Random isotopes in a harmonic chain: the zero-point energy

Atoms of mass 1 on the infinite chain have one displacement x each. A site has 2 neighbours. A bond costs ½K(x_i − x_j)², with K = 1. Independently, with probability 2/3, each atom has its mass multiplied by 2.
Bound the quantum ground-state energy per atom, e, with ħ = 1.

Bounds and ranges, including those in percent, are rounded outwards (lower ends down, upper ends up). Gaps and other percentages come from the printed bounds.

Let ξ = 1 or 1/2 be the factor on an atom's inverse mass, so that ξ_k = ⟨ξᵏ⟩ = 2/3, 1/2, 5/12, 3/8, 17/48. With D the force-constant matrix in mass-weighted coordinates, e = ½ tr √D per atom. This is 0.636588 to 0.636636 if every ξ = 1, and 0.450135 to 0.450170 if every ξ = 1/2. It is jointly concave in the ξ's and, as a trace norm, jointly convex in their square roots. By Jensen's inequality, the uniform crystal with ξ = 2/3 gives e ≤ 0.51982, and that with ξ = 0.6476 ≤ ⟨√ξ⟩² gives e ≥ 0.51228. The latter is also the energy of two pure domains, up to rounding.

At most μ₀ = 1 mode per atom can have ω > 0. The moments μ_k = tr Dᵏ per atom are sums over closed walks on the atoms. Staying has the weight 2/m, and stepping along a bond −K/m. Using one atom j times brings a factor ξ_j:
μ₁ = 2ξ₁ = 4/3
μ₂ = 4ξ₂ + 2ξ₁² = 26/9
μ₃ = 8ξ₃ + 12ξ₁ξ₂ = 22/3
μ₄ = 16ξ₄ + 32ξ₁ξ₃ + 18ξ₂² + 4ξ₁²ξ₂ = 365/18
μ₅ = 32ξ₅ + 80ξ₁ξ₄ + 100ξ₂ξ₃ + 20ξ₁²ξ₃ + 20ξ₁ξ₂² = 3197/54

Now 2e sums ω over the modes, and μ_k sums ω²ᵏ. By Hölder's inequality, e ≤ ½√(μ₀μ₁) ≤ 0.5774 and e ≥ ½√(μ₁³/μ₂) ≥ 0.4529. Polynomials that are nonnegative for ω ≥ 0 and have no odd power beyond ω, summed over the modes, do better:
(ω − 1)²(ω − 1.5)²(ω² + 5ω + 7.75) = ω⁶ − 8ω⁴ + 36.4375ω² − 46.875ω + 17.4375 ≥ 0, so 93.75e ≤ 17.4375μ₀ + 36.4375μ₁ − 8μ₂ + μ₃, or e ≤ 0.5360.
ω(ω − 1.5)⁴(ω³ + 6ω² + 13.05ω + 10.8) = ω⁸ − 9.45ω⁶ + 35.4375ω⁴ − 79.734375ω² + 54.675ω ≥ 0, so 109.35e ≥ 79.734375μ₁ − 35.4375μ₂ + 9.45μ₃ − μ₄, or e ≥ 0.4843.

Such polynomials with n double roots need the moments up to μ_2n, and the best roots are Gauss nodes. The moments are exact, from an expansion in the fluctuations of ξ with the listed number of terms.
n | μ_2n/μ_(2n−1) | terms | e ≥ | e ≤ | gap/upper bound | seconds from n − 1 to n
2 | 2.77 | 24 | 0.490 | 0.531 | 7.7% | 0.001
3 | 3.03 | 64 | 0.5010 | 0.5214 | 3.9% | 0.001
4 | 3.19 | 156 | 0.5059 | 0.5181 | 2.4% | 0.001
5 | 3.29 | 356 | 0.5081 | 0.5164 | 1.6% | 0.002
6 | 3.37 | 784 | 0.5096 | 0.5155 | 1.1% | 0.003
8 | 3.48 | 3536 | 0.5111 | 0.5146 | 0.68% | 0.008
10 | 3.55 | 15104 | 0.51187 | 0.51409 | 0.43% | 0.03
12 | 3.60 | 62656 | 0.51227 | 0.51386 | 0.31% | 0.2
14 | 3.64 | 255744 | 0.51254 | 0.51371 | 0.23% | 0.9
16 | 3.67 | 1034496 | 0.51270 | 0.51362 | 0.18% | 4
In all, 0.51270 ≤ e ≤ 0.51362.

The random mixture lies 0.07% to 0.27% above two pure domains, so zero-point motion strictly favours demixing. At other probabilities, with n = 15 or the domains for the lower bound:
probability | μ₁ | μ₂ | e ≥ | e ≤ | excess over domains
0.1 | 1.9 | 5.505 | 0.61794 (domains) | 0.61871 | at most 0.13%
0.25 | 1.75 | 4.78125 | 0.59027 | 0.59120 | 0.04% to 0.21%
0.5 | 1.5 | 3.625 | 0.54386 | 0.54487 | 0.08% to 0.28%
0.75 | 1.25 | 2.53125 | 0.49693 | 0.49796 | 0.02% to 0.25%
0.9 | 1.1 | 1.905 | 0.46878 (domains) | 0.46956 | at most 0.17%